Bosons with three-body repulsion on the checkerboard lattice at filling 2

Each site of the infinite checkerboard lattice (a square lattice with both diagonals in every second square) holds any number of bosons, n = b†b. A site has 4 square bonds and 2 diagonal bonds.
H = −Σ_square K_ij − Σ_diagonal K_ij + Σ u_i, with K_ij = b_i†b_j + h.c. and u = −2n(n − 1) + (20/3)n(n − 1)(n − 2).
Bound e, the lowest energy per site at mean density ⟨n⟩ = 2.

Bounds and percentage ranges are rounded outwards (lower ends down, upper ends up). Gaps and other percentages come from the printed numbers.

Anderson's bound writes H as a sum of overlapping cluster Hamiltonians h, each at least its lowest level. A chemical potential handles the density: replacing u by v = u − n shifts e by −2. Each h conserves N = Σ n, so small N can be diagonalized (levels at or near the minimum are rounded down, to certified floors). For the tail of large N, h is bounded by a sum of one-site floors, since ±K_ij ≤ n_i + n_j.
A square bond has h = −K₁₂ + (1/6)(v₁ + v₂). On |2, 2⟩, |3, 1⟩, |4, 0⟩ (symmetrized) it is [−2, −2√3, 0; −2√3, 4, −2; 0, −2, 22]. For N = 0…4 the lowest levels are 0, −1.167, −2.694, −3.555, −3.61. For whole n the floor is (10/9)n³ − (11/3)n² + (25/18)n ≥ 5n − 83/6 on each end, so h ≥ 5N − 83/3, which is at least −2.6667 from N = 5 on.
A diagonal bond has the same h as a square bond.
So e ≥ 2 + 2 × (−3.61) − 3.61 ≥ −8.830.

For the star of bonds around a site, let h be 0.62u − 7.26n at the centre, plus the mean of 0.25u − 1.87n − 2K over its 4 square neighbours, plus the mean of 0.13u − 0.94n − K over its 2 diagonal neighbours. For N = 0…17 the lowest levels are 0, −7.474, −17.319, −18.397, −19.472, −20.503, −21.486, −22.416, −23.289, −24.097, −24.833, −25.479, −26.008, −26.37, −26.458, −25.955, −25.008, −23.685, and none is below −21.999 from there to N = 20. For whole n the floor is (62/15)n³ − 13.64n² − (113/150)n ≥ 5n − 33 on the centre, (5/12)n³ − 1.375n² − (11/1200)n ≥ 5n − 16.1525 on each of 4 tips and (13/30)n³ − 1.43n² + (2/75)n ≥ 5n − 16.09 on each of 2 tips, so h ≥ 5N − 129.79, which is at least −24.79 from N = 21 on. The stars add up to H with u replaced by u − 10.07n, so e ≥ 20.14 − 26.458 ≥ −6.318.

Trial states bound e from above. The best Gutzwiller product of one-site states that was found has probabilities P(0), P(1), … ≈ 0.003, 0.110, 0.772, 0.114, 0.001, <0.001, … with |⟨b⟩| = 0.97. From its unrounded amplitudes, on-site energy 0.245 and hopping −5.598 give e ≤ −5.353. Products of clusters of 2 sites, holding 1/4 of the square bonds, give −5.402. Those of 3 sites, holding 1/3 of the square bonds and 1/3 of the diagonal bonds, give −5.461. Those of 4 sites, holding 1/2 of the square bonds and 1/2 of the diagonal bonds, give −5.535.

In the table, a cluster's bonds first have equal weights within a class, each with its share of its ends. Then each u, n and bond gets its own weight. The chemical potential is optimized for every entry. Sectors up to the listed N (lower for a row's smaller clusters) are certified one by one, on symmetric states, which hold the lowest level by Perron–Frobenius. A star's rim is the bonds among its tips. A 4-clique is four mutually bonded sites. Gaps from the reweighted bounds to −5.535 are relative to T = 5.60, the size of the hopping energy in the cluster product.
clusters | sites | N ≤ | states in the largest sector | e ≥ (equal) | e ≥ (reweighted) | gap | seconds
bonds | 2, 2 | 24 | 13 | −8.830 | −8.830 | 59% | 0.2
triangles | 3 | 9 | 30 | −7.618 | −7.618 | 37% | 0.09
4-rings + diagonal bonds | 4, 2 | 12 | 72 | −7.775 | −7.775 | 40% | 0.1
4-cliques | 4 | 12 | 72 | −7.046 | −7.046 | 27% | 0.06
stars | 7 | 20 | 10529 | −6.397 | −6.318 | 14% | 8
stars with their rims | 7 | 20 | 36617 | −6.582 | −6.318 | 14% | 43

Once averaged over the lattice's symmetries, a state has the same ⟨n⟩, ⟨u⟩ and ⟨K⟩ throughout each class, and reweighting exploits that. The optimum of the equally weighted stars with their rims has these uncertified averages:
part | averages | its best share of the class's u or K
α: 1 site of degree 6 | ⟨n⟩ = 2.00, ⟨u⟩ = −0.43 | 0.61
β: 4 sites of degree 3 | ⟨n⟩ = 2.00, ⟨u⟩ = −0.79 | 0.26
γ: 2 sites of degree 3 | ⟨n⟩ = 2.00, ⟨u⟩ = −0.79 | 0.13
4 square bonds α–β | ⟨K⟩ = 1.83 | 0.99
2 diagonal bonds α–γ | ⟨K⟩ = 1.83 | 0.99
2 diagonal bonds β–β | ⟨K⟩ = 2.09 | 0.01
4 square bonds β–γ | ⟨K⟩ = 2.09 | 0.01
After reweighting, ⟨u⟩ = −0.42 on sites, ⟨K⟩ = 1.97 on square bonds and ⟨K⟩ = 1.97 on diagonal bonds. Leaving the weights of n, of u or of the bonds unoptimized gives −6.467, −6.545 or −6.577. With all weights free, also making equivalent sites agree on every P(n) up to n = 5 gives −6.316. At the reweighted optimum (−6.318) the 7-site cluster has N = 14, and P(n) ≈ 0.002, 0.094, 0.806, 0.097, 0.001, <0.001, … on a site of degree 6, against 0.003, 0.106, 0.781, 0.109, 0.001, <0.001, … in the cluster product. Thus −6.316 ≤ e ≤ −5.535, and the Gutzwiller bound is too high by 3.2% to 18% of T.

With the hopping scaled by s, using reweighted 4-cliques:
s | e ≥ | Gutzwiller e ≤ | its largest |⟨b⟩|
1/4 | −4.144 | −4.000 | 0
1/2 | −4.656 | −4.000 | 0
3/4 | −5.627 | −4.237 | 0.71
5/4 | −8.814 | −6.934 | 1.07
3/2 | −10.821 | −8.772 | 1.13
2 | −15.279 | −12.899 | 1.20
As e is concave in s, the true hopping energy at s = 1 is at least (−15.279 + 5.535)/1 = −9.744 and at most (−5.535 + 4.144)/0.75 < −1.854.